A rotor, row by row in Fourier space

(a) A particle on a ring has H = (p − 1/4)² + V on 2π-periodic functions, with p = −i d/dθ and V = −4 cos θ − cos 2θ. Enclose its lowest energy E₀.
(b) As in (a), with H = (p − 1/3)² + V.
(c) As in (a), with H = (p − 1/2)² + V.

Bounds are rounded outwards (lower ones down, upper ones up). Gaps and percentages come from the rounded numbers as printed.

(a) On e^(inθ), H has the diagonal dₙ = (n − 1/4)², with −2 at distance 1 and −1/2 at distance 2. For weights wₙ > 0, 2|ab| ≤ ta² + b²/t with t = wₘ/wₙ on each link shows that H ≥ E if (dₙ − E)wₙ ≥ Σ|Hₙₘ|wₘ, summed over m ≠ n, in every row. Start from w = 1 and raise the weights to the least integers that work.

For E = −7/2 the weights are 2, 5, 8, 7, 4, 2 at n = −2, …, 3:
  n = −2: (137/16)·2 = 137/8 ≥ 2(1 + 5) + (1/2)(1 + 8) = 33/2
  n = −1: (81/16)·5 = 405/16 ≥ 2(2 + 8) + (1/2)(1 + 7) = 24
  n = 0: (57/16)·8 = 57/2 ≥ 2(5 + 7) + (1/2)(2 + 4) = 27
  n = 1: (65/16)·7 = 455/16 ≥ 2(8 + 4) + (1/2)(5 + 2) = 55/2
  n = 2: (105/16)·4 = 105/4 ≥ 2(7 + 2) + (1/2)(8 + 1) = 45/2
  n = 3: (177/16)·2 = 177/8 ≥ 2(4 + 1) + (1/2)(7 + 1) = 14
Further out w = 1, the left side is at least 225/16 and the right at most 9. So E₀ ≥ −7/2 = −3.5.

For E = −16/5 the weights are 3, 11, 29, 47, 40, 19, 6, 2 at n = −3, …, 4:
  n = −3: (1101/80)·3 = 3303/80 ≥ 2(1 + 11) + (1/2)(1 + 29) = 39
  n = −2: (661/80)·11 = 7271/80 ≥ 2(3 + 29) + (1/2)(1 + 47) = 88
  n = −1: (381/80)·29 = 11049/80 ≥ 2(11 + 47) + (1/2)(3 + 40) = 275/2
  n = 0: (261/80)·47 = 12267/80 ≥ 2(29 + 40) + (1/2)(11 + 19) = 153
  n = 1: (301/80)·40 = 301/2 ≥ 2(47 + 19) + (1/2)(29 + 6) = 299/2
  n = 2: (501/80)·19 = 9519/80 ≥ 2(40 + 6) + (1/2)(47 + 2) = 233/2
  n = 3: (861/80)·6 = 2583/40 ≥ 2(19 + 2) + (1/2)(40 + 1) = 125/2
  n = 4: (1381/80)·2 = 1381/40 ≥ 2(6 + 1) + (1/2)(19 + 1) = 24
Further out w = 1, the left side is at least 1701/80 and the right at most 14. So E₀ ≥ −16/5 = −3.2.

The amplitudes 1, 3, 8, 13, 11, 5, 2 from n = −3 give E₀ ≤ [169/16 + 729/16 + 100 + 169/16 + 1089/16 + 1225/16 + 121/4 − 4(3 + 24 + 104 + 143 + 55 + 10) − (8 + 39 + 88 + 65 + 22)]/(1 + 9 + 64 + 169 + 121 + 25 + 4) = −19783/6288 < −3.146.

So −3.200 ≤ E₀ ≤ −3.146, a gap of 2.9% of the zero-point energy (1.84). Numerically (uncertified) E₀ ≈ −3.1631. On the same scale the lower bounds −3.500 and −3.200 miss it by 18% and 2.0%, and the upper by 0.93%.

(b) On e^(inθ), H has the diagonal dₙ = (n − 1/3)², with −2 at distance 1 and −1/2 at distance 2.

For E = −7/2 the weights are 2, 5, 8, 7, 4, 2 at n = −2, …, 3:
  n = −2: (161/18)·2 = 161/9 ≥ 2(1 + 5) + (1/2)(1 + 8) = 33/2
  n = −1: (95/18)·5 = 475/18 ≥ 2(2 + 8) + (1/2)(1 + 7) = 24
  n = 0: (65/18)·8 = 260/9 ≥ 2(5 + 7) + (1/2)(2 + 4) = 27
  n = 1: (71/18)·7 = 497/18 ≥ 2(8 + 4) + (1/2)(5 + 2) = 55/2
  n = 2: (113/18)·4 = 226/9 ≥ 2(7 + 2) + (1/2)(8 + 1) = 45/2
  n = 3: (191/18)·2 = 191/9 ≥ 2(4 + 1) + (1/2)(7 + 1) = 14
Further out w = 1, the left side is at least 263/18 and the right at most 9. So E₀ ≥ −7/2 = −3.5.

For E = −16/5 the weights are 4, 12, 33, 55, 49, 24, 8, 2 at n = −3, …, 4:
  n = −3: (644/45)·4 = 2576/45 ≥ 2(1 + 12) + (1/2)(1 + 33) = 43
  n = −2: (389/45)·12 = 1556/15 ≥ 2(4 + 33) + (1/2)(1 + 55) = 102
  n = −1: (224/45)·33 = 2464/15 ≥ 2(12 + 55) + (1/2)(4 + 49) = 321/2
  n = 0: (149/45)·55 = 1639/9 ≥ 2(33 + 49) + (1/2)(12 + 24) = 182
  n = 1: (164/45)·49 = 8036/45 ≥ 2(55 + 24) + (1/2)(33 + 8) = 357/2
  n = 2: (269/45)·24 = 2152/15 ≥ 2(49 + 8) + (1/2)(55 + 2) = 285/2
  n = 3: (464/45)·8 = 3712/45 ≥ 2(24 + 2) + (1/2)(49 + 1) = 77
  n = 4: (749/45)·2 = 1498/45 ≥ 2(8 + 1) + (1/2)(24 + 1) = 61/2
Further out w = 1, the left side is at least 989/45 and the right at most 33/2. So E₀ ≥ −16/5 = −3.2.

The amplitudes 1, 3, 8, 13, 12, 6, 2 from n = −3 give E₀ ≤ [100/9 + 49 + 1024/9 + 169/9 + 64 + 100 + 256/9 − 4(3 + 24 + 104 + 156 + 72 + 12) − (8 + 39 + 96 + 78 + 24)]/(1 + 9 + 64 + 169 + 144 + 36 + 4) = −12095/3843 < −3.147.

So −3.200 ≤ E₀ ≤ −3.147, a gap of 2.9% of the zero-point energy (1.84). Numerically (uncertified) E₀ ≈ −3.1630. On the same scale the lower bounds −3.500 and −3.200 miss it by 18% and 2.0%, and the upper by 0.87%.

(c) On e^(inθ), H has the diagonal dₙ = (n − 1/2)², with −2 at distance 1 and −1/2 at distance 2.

For E = −7/2 the weights are 2, 3, 5, 5, 3, 2 at n = −2, …, 3, and by symmetry half the rows suffice:
  n = 1: (15/4)·5 = 75/4 ≥ 2(5 + 3) + (1/2)(3 + 2) = 37/2
  n = 2: (23/4)·3 = 69/4 ≥ 2(5 + 2) + (1/2)(5 + 1) = 17
  n = 3: (39/4)·2 = 39/2 ≥ 2(3 + 1) + (1/2)(5 + 1) = 11
Further out w = 1, the left side is at least 63/4 and the right at most 8. So E₀ ≥ −7/2 = −3.5.

For E = −16/5 the weights are 2, 5, 14, 26, 26, 14, 5, 2 at n = −3, …, 4, and by symmetry half the rows suffice:
  n = 1: (69/20)·26 = 897/10 ≥ 2(26 + 14) + (1/2)(14 + 5) = 179/2
  n = 2: (109/20)·14 = 763/10 ≥ 2(26 + 5) + (1/2)(26 + 2) = 76
  n = 3: (189/20)·5 = 189/4 ≥ 2(14 + 2) + (1/2)(26 + 1) = 91/2
  n = 4: (309/20)·2 = 309/10 ≥ 2(5 + 1) + (1/2)(14 + 1) = 39/2
Further out w = 1, the left side is at least 469/20 and the right at most 9. So E₀ ≥ −16/5 = −3.2.

The amplitudes 1, 3, 8, 15, 15, 8, 3, 1 from n = −3 give E₀ ≤ [49/4 + 225/4 + 144 + 225/4 + 225/4 + 144 + 225/4 + 49/4 − 4(3 + 24 + 120 + 225 + 120 + 24 + 3) − (8 + 45 + 120 + 120 + 45 + 8)]/(1 + 9 + 64 + 225 + 225 + 64 + 9 + 1) = −3769/1196 < −3.151.

So −3.200 ≤ E₀ ≤ −3.151, a gap of 2.7% of the zero-point energy (1.84). Numerically (uncertified) E₀ ≈ −3.1630. On the same scale the lower bounds −3.500 and −3.200 miss it by 18% and 2.0%, and the upper by 0.65%.